Choosing N-representability conditions beyond P, Q and G: 6 electrons in 6 orbitals of the triplet C[C]C1C=C1

The triplet C₅H₆ (SMILES C[C]C1C=C1, with its heavy atoms numbered from the left). Bond lengths in Å: C1–C2 1.45; C1–H6 1.10. We keep 6 electrons in 6 localized ROHF/6-31G orbitals of the triplet, and freeze the other 30. Filled in the mean field: 1 = σ(C1–C2), 2 = σ(C1–H6). Half filled: 3 = sp(C2), 4 = p(C2). Empty: 5 = σ*(C1–H6), 6 = σ*(C1–C2).

H = Σ h_pq E_pq + ½ Σ (pq|rs)(E_pq E_rs − δ_qr E_ps), where E_pq = a_p†a_q + b_p†b_q, and a and b annihilate up and down electrons. Our bounds are for this finite model, defined by these rounded integrals, with h_pq = h_qp, (pq|rs) = (qp|rs) = (rs|pq) and all others zero. Repulsion integrals under 15 were replaced by their mean field. All energies are in millihartree.
h11 = −3162, h22 = −2638, h33 = −2245, h44 = −2156, h55 = −1781, h66 = −2120, h12 = −143, h13 = 38, h15 = −43, h16 = 55, h23 = 78, h25 = −231, h26 = −109, h35 = −8, h36 = 92, h56 = 1
(11|11) = 704, (11|22) = 406, (11|33) = 461, (11|44) = 460, (11|55) = 412, (11|66) = 645, (22|22) = 666, (22|33) = 264, (22|44) = 261, (22|55) = 622, (22|66) = 423, (33|33) = 585, (33|44) = 473, (33|55) = 266, (33|66) = 458, (44|44) = 502, (44|55) = 260, (44|66) = 453, (55|55) = 628, (55|66) = 431, (66|66) = 642
(12|12) = 19, (13|13) = 40, (14|14) = 42, (15|15) = 17, (16|16) = 145, (23|23) = 16, (25|25) = 154, (26|26) = 20, (34|34) = 38, (36|36) = 32, (46|46) = 27, (56|56) = 22
(11|12) = 15, (11|13) = −23, (11|16) = −22, (11|23) = −29, (11|25) = 93, (11|26) = 31, (11|35) = 15, (11|36) = −28, (22|12) = 25, (22|13) = −39, (22|15) = 22, (22|16) = 82, (22|23) = 47, (22|26) = 17, (22|35) = −34, (22|36) = −29, (33|13) = 46, (33|16) = −97, (33|23) = −45, (33|25) = 29, (33|26) = 15, (33|35) = 42, (44|13) = 17, (44|16) = −99, (44|23) = −34, (44|25) = 31, (44|26) = 15, (44|35) = 29, (55|12) = 15, (55|13) = −36, (55|16) = 90, (55|23) = 44, (55|35) = −33, (55|36) = −32, (66|13) = −26, (66|23) = −22, (66|25) = 101, (66|26) = 24, (66|35) = 19, (66|36) = −18
(12|13) = −15, (12|15) = 15, (12|26) = 16, (12|56) = 16, (13|16) = −25, (14|34) = 20, (14|46) = −31, (15|56) = 18, (16|23) = 20, (16|25) = 41, (16|36) = −28, (23|25) = −18, (25|35) = 25, (26|56) = 17

How cheaply can we bound the energy E of the lowest triplet to within 1.5? The variational 2-RDM (two-electron reduced density matrix) lower bound, or bootstrap, is a semidefinite program. Its unknowns are the one- and two-body moments (expectation values), and it minimizes ⟨H⟩ under conditions that the true state meets. The moments that it finds, the minimizer, need not be those of any state. They can be taken real, and averaged over spin rotations and the changes of orbitals' signs that leave H unchanged. For an open shell, averaging over rotations makes the program smaller but the bound weaker. We start with the sum rules ⟨N⟩ = 6, ⟨E_pq N⟩ = 6⟨E_pq⟩ and ⟨S²⟩ = 2, and with ⟨O†O⟩ ≥ 0 for every O that removes two electrons (the P condition), adds two (Q) or moves one (G). At each step we try further conditions, going on to larger ones, up to a limit, if none gains much. We shortlist them by their results, and from that list keep the cheapest that meets the target, or else the cheapest that gains at least nine tenths as much as the best.

For orbital 1, say, α1 = a1†a1, β1 = b1†b1, α1′ = 1 − α1, n1 = E11, m1 = 2 − n1, q1 = n1 − 1, S1 is its spin, and z1, s1 and d1 project on zero, single and double occupation. A configuration lists the number of electrons in each orbital. The upper bound comes from a truncated configuration-interaction (CI) trial state, here CI in the configurations 221100, 201120, 021102, 121101, 111111, 120102, 210120, 022101, 202110, 112101, 212100 and 111120, at −9846.08. Its main configurations, with their weights rounded down, are 221100 98.3%, 201120 0.76%, 021102 0.46%, 121101 0.17%, 111111 0.10%, 120102 0.03%. We build several such states with the help of full CI, which is affordable here, and pick one with a small error. Full CI also guides the search, by showing how much is left to gain. Numbers are computed in floating point unless they are called proved. Proved bounds are rounded outwards. Unproved energies and gains can be off by 1 in their last digit, as we round them so that they add up. Working uses the printed numbers, an expectation value given without working uses the unrounded moments, and a 0 may be a small number rounded.

Step 1. P, Q and G give −9851.68, which leaves a gap of 5.60. We show a few of the moments, rounded, in units of 10⁻⁴. We mostly pick ones that differ a lot from the trial state's, or that a test below depends on.
moment | meaning | trial state | minimizer
d6 | σ*(C1–C2) doubly occupied | 50 | 86
q4 | excess electrons in p(C2) | 0 | −16
q4n5 | excess electrons in p(C2) times electrons in σ*(C1–H6) | 0 | 68
S2·S4 | spin correlation of σ(C1–H6) and p(C2) | 2 | 35
S3·S5 | spin correlation of sp(C2) and σ*(C1–H6) | 0 | −44
S3·S6 | spin correlation of sp(C2) and σ*(C1–C2) | 3 | 25
E61 | an electron from σ(C1–C2) to σ*(C1–C2) | 30 | 42
Against the trial state, the minimizer changes the terms of H that move no electrons by +7.2. Among the others, it saves most on moving an electron from σ(C1–C2) to σ*(C1–C2) (−3.6), then a pair from σ(C1–C2) to σ*(C1–C2) (−2.0), then two electrons from σ(C1–C2) and σ(C1–H6) to σ*(C1–H6) and σ*(C1–C2) (−1.2).

Erdahl's T1 condition is ⟨O†O + OO†⟩ ≥ 0 for any sum O of products of three annihilators. The three-body terms cancel. T2 is like T1, but for products of a creator followed by two annihilators. The negative eigenvalues of the whole T1 matrix, over spin orbitals, add up to −1101 in those units, with most weight on products of the orbitals 146 (12%), 235 (11%), 136 (9%) and 245 (7%). Those of T2 add up to −4484, led by 6†46 (4%), 6†16 (4%), 1†16 (4%) and 1†14 (4%).

To find the numbered tests, we scan thousands of simple inequalities at the minimizer, and pick a few that it breaks, favouring short ones with a large estimated gain.

(1) The spin of sp(C2) can couple to σ*(C1–C2) only while that holds one electron, and S3·S6 is −¾ in a singlet and ¼ in a triplet. So S3·S6 ≤ ¼ s6.
⟨¼ s6 − S3·S6⟩ = ¼(5) − 25 = −23.75, which is impossible. The trial state gives 5.9.

(2) An orbital that is empty or doubly occupied acts as a spin ½ (Anderson's pseudospin), which adding a pair flips. W = ¼[(n4 − 1)(n5 − 1) + (E45² + E54²)] is a product of the pseudospins of p(C2) and σ*(C1–H6). It is ¼ or −¾ if neither is singly occupied, and otherwise 0. So W ≤ ¼(1 − s4).
⟨¼(1 − s4) − W⟩ = ⟨¼ + ¼ q4 − ¼ s4 − ¼ q4n5 − ½ E54²⟩ = 2500 + ¼(−16) − ¼(9983) − ¼(68) − ½(2) = −17.75, which is impossible. The trial state gives 0.

Braces limit O to some orbitals. Doublet or quartet limits O to that spin. We can ask that a few orbitals have a positive reduced density matrix, with only the electron numbers and spins that the other orbitals can complete. Its higher moments are new unknowns, shared with any other condition on those orbitals.
A condition's cost is its number of Lagrange multipliers: one for an equation or inequality, and r(r + 1)/2 for each spin block with r rows, which makes 2034 for P, Q and G. Its least eigenvalue is that of its matrix at the current minimizer, in the moments' units, with a row for each distinct product of operators. Its gain is the rise in the bound when we add it and solve again. A density matrix has a row for each allowed state. Higher moments are chosen to make the least eigenvalue as large as possible, even where kept conditions share them.
To search for good orbitals for a type of condition, we estimate the gains of many choices, solve with up to three of the most promising, and list the best. Other candidates may just take the orbitals of a numbered test. In all we solve with 13 conditions, and list 7.
condition | cost | least eigenvalue | gain
(2) alone | 1 | – | 0.03
(1) for every choice of orbitals | 30 | – | 0.34
(2) for every choice of orbitals | 30 | – | 0.03
doublet T1 on {1,4,6} | 36 | −46 | 0.84
T1 on {1,3,4,6} | 220 | −50 | 2.15
quartet T2 on {1,4,5,6} | 300 | −31 | 1.40
density matrices of {1,2,3}, {1,3,6} and {1,4,6} | 309 | −5.1 | 3.19
We keep the density matrices of {1,2,3}, {1,3,6} and {1,4,6}, and the gap falls to 2.41.

Step 2.
moment | meaning | trial state | minimizer
d5 | σ*(C1–H6) doubly occupied | 81 | 91
S2·S4 | spin correlation of σ(C1–H6) and p(C2) | 2 | 42
S3·S5 | spin correlation of sp(C2) and σ*(C1–H6) | 0 | −83
S4·S5 | spin correlation of p(C2) and σ*(C1–H6) | 1 | 46
E61² | a pair from σ(C1–C2) to σ*(C1–C2) | −1350 | −1403

The negative eigenvalues of T1 add up to −718, led by 235 (25%), 245 (17%), 136 (6%) and 125 (4%). Those of T2 add up to −2367, led by 5†35 (10%), 3†25 (6%), 5†45 (6%) and 4†25 (5%).

(3) The spin of sp(C2) can couple to σ*(C1–H6) only while that holds one electron. So S3·S5 ≥ −¾ s5.
⟨¾ s5 + S3·S5⟩ = ¾(13) + (−83) ≈ −73, which is impossible. The trial state gives 10.2.

(4) An odd number of electrons in p(C2) leaves a net spin. With Y = q4 and T = 2 S2 − S4 + 2 S5, Y + 2Tz is odd, so its square is at least 1, and averaging over rotations gives 3Y² + 4T² ≥ 3.
⟨Y²⟩ = ⟨1 − s4⟩ = 10000 − 9989 = 11
⟨T²⟩ = ⟨3 s2 + ¾ s4 + 3 s5 − 4 S2·S4 + 8 S2·S5 − 4 S4·S5⟩ = 3(18) + ¾(9989) + 3(13) − 4(42) + 8(−8) − 4(46) ≈ 7169
⟨3Y² + 4T² − 3⟩ = 3(11) + 4(7169) − 30000 = −1291, which is impossible. The trial state gives 84.

Three sets in braces give the orbitals for each of O's three factors.
We solve with 12 conditions, and list 9.
condition | cost | least eigenvalue | gain
(3) alone | 1 | – | 0.12
doublet T1 on {2}{5}{4,6} | 10 | −56 | 0.15
(3) for every choice of orbitals | 30 | – | 0.12
doublet T2 on {2,4}†{2}{4,5} | 36 | −55 | 0.14
(4) for every choice of orbitals | 60 | – | 0.14
density matrix of {2,4,5} | 103 | −5.7 | 0.15
T1 on {1,3,4,6} | 220 | −11 | 0.12
T1 on {2,3,5,6} | 220 | −32 | 0.58
density matrices of {2,3,5}, {2,4,5} and {3,5,6} | 309 | −5.7 | 0.46
The last addition has cut the gain of T1 on {1,3,4,6} from 2.15 to 0.12. We keep T1 on {2,3,5,6}, and the gap falls to 1.83.

Step 3.
moment | meaning | trial state | minimizer
z2 | σ(C1–H6) empty | 79 | 87
m2n5 | holes in σ(C1–H6) times electrons in σ*(C1–H6) | 331 | 354
S2·S4 | spin correlation of σ(C1–H6) and p(C2) | 2 | 29
S4·S5 | spin correlation of p(C2) and σ*(C1–H6) | 1 | −12
E61² | a pair from σ(C1–C2) to σ*(C1–C2) | −1350 | −1406

The negative eigenvalues of T1 add up to −380, led by 245 (19%), 125 (8%), 235 (7%) and 256 (6%). Those of T2 add up to −1160, led by 2†24 (8%), 4†25 (5%), 1†25 (5%) and 6†25 (5%).

(5) The spin of p(C2) can couple to σ(C1–H6) only while that holds one electron. So S2·S4 ≤ ¼ s2.
⟨¼ s2 − S2·S4⟩ = ¼(20) − 29 = −24, which is impossible. The trial state gives 2.9.

(6) This tests the amplitude for moving an electron from σ(C1–C2) to sp(C2) with the T1 operators u = a1a2a5 and v = a2a3a5, writing (u,v) for ⟨u†v + vu†⟩.
(u,u) = ⟨α1α2α5 + α1′α2′α5′⟩ = ⟨½ n5 + ¼ m1m2 − ¼ m1n5 − ¼ m2n5 + ⅓ S1·S2 + ⅓ S1·S5 + ⅓ S2·S5⟩ = ½(188) + ¼(52) − ¼(49) − ¼(354) + ⅓(−7) + ⅓(5) + ⅓(−9) ≈ 2.6
(v,v) = ⟨α2α3α5 + α2′α3′α5′⟩ = ⟨¼ m2 + ¼ n5 − ¼ m2q3 − ¼ m2n5 + ¼ q3n5 + ⅓ S2·S3 + ⅓ S2·S5 + ⅓ S3·S5⟩ = ¼(194) + ¼(188) − ¼(9) − ¼(354) + ¼(1) + ⅓(−3) + ⅓(−9) + ⅓(−1) ≈ 0.7
(u,v) = ⟨a3†a1α2′ − a3†a1α5⟩ = ⟨⅙ E31m2 − ⅙ E31n5 + ⅙ E32E21 + ⅙ E51E35⟩ = ⅙(−12) − ⅙(5) + ⅙(−14) + ⅙(2) ≈ −4.8
For O = u + v, (O,O) = 2.6 + 0.7 + 2(−4.8) = −6.3, which is impossible. The trial state gives 1.5.

We solve with 15 conditions, and list 8.
condition | cost | least eigenvalue | gain
T1 on {2}{5}{1,3} | 13 | −3.6 | 0.02
(5) for every choice of orbitals | 30 | – | 0.01
doublet T1 on {1,2}{5,6}{1,5,6} | 105 | −7.0 | 0.07
quartet T2 on {2,5,6}†{1,2,5}{2,3,5} | 171 | −3.4 | 0.11
T1 on {1,2,3,5} | 220 | −9.8 | 0.17
density matrices of {1,2,5}, {1,2,6} and {2,3,5} | 309 | −0.51 | 0.38
density matrices of {2,3,5}, {2,4,5} and {3,5,6} | 309 | −3.0 | 0.10
doublet T2 on {1,2,4,6}†{1,2}{2,5} | 406 | −22 | 0.04
We keep the density matrices of {1,2,5}, {1,2,6} and {2,3,5}, and the gap falls to 1.45.

T2′ extends T2 by letting each of its two squares add its own single annihilators, on any of the same orbitals, to O.
These three additions cost 838, and meet the target. Leaving out each addition in turn would lose 2.91, 0.09 and 0.38. For comparison, P, Q and G would leave 1.35 with all of T1 at a cost of 2695, or 0.71 with all of T2′ at a cost of 30201.

For the member of the multiplet with Sz = S, which S₊ annihilates, instead of the average over rotations, P, Q and G alone would cost 5772 and leave an energy gap of 1.31.

For the conditions that we kept, the Lagrange multipliers write H as a constant plus terms with nonnegative expectation values (a sum-of-squares certificate, too long to print). Rounding them and the trial state, checking in exact arithmetic and rounding the result outwards proves −9847.54 ≤ E ≤ −9846.08.
Evaluating the certificate in the trial state shows where the remaining gap is, rounded so as to add up: 0.13 in P, 0.16 in Q, 0.58 in G, 0.08 in the density matrices of {1,2,3}, {1,3,6} and {1,4,6}, 0.11 in T1 on {2,3,5,6} and 0.39 in the density matrices of {1,2,5}, {1,2,6} and {2,3,5}. Full CI gives −9846.70, so 0.62 of the gap is the trial state's own error.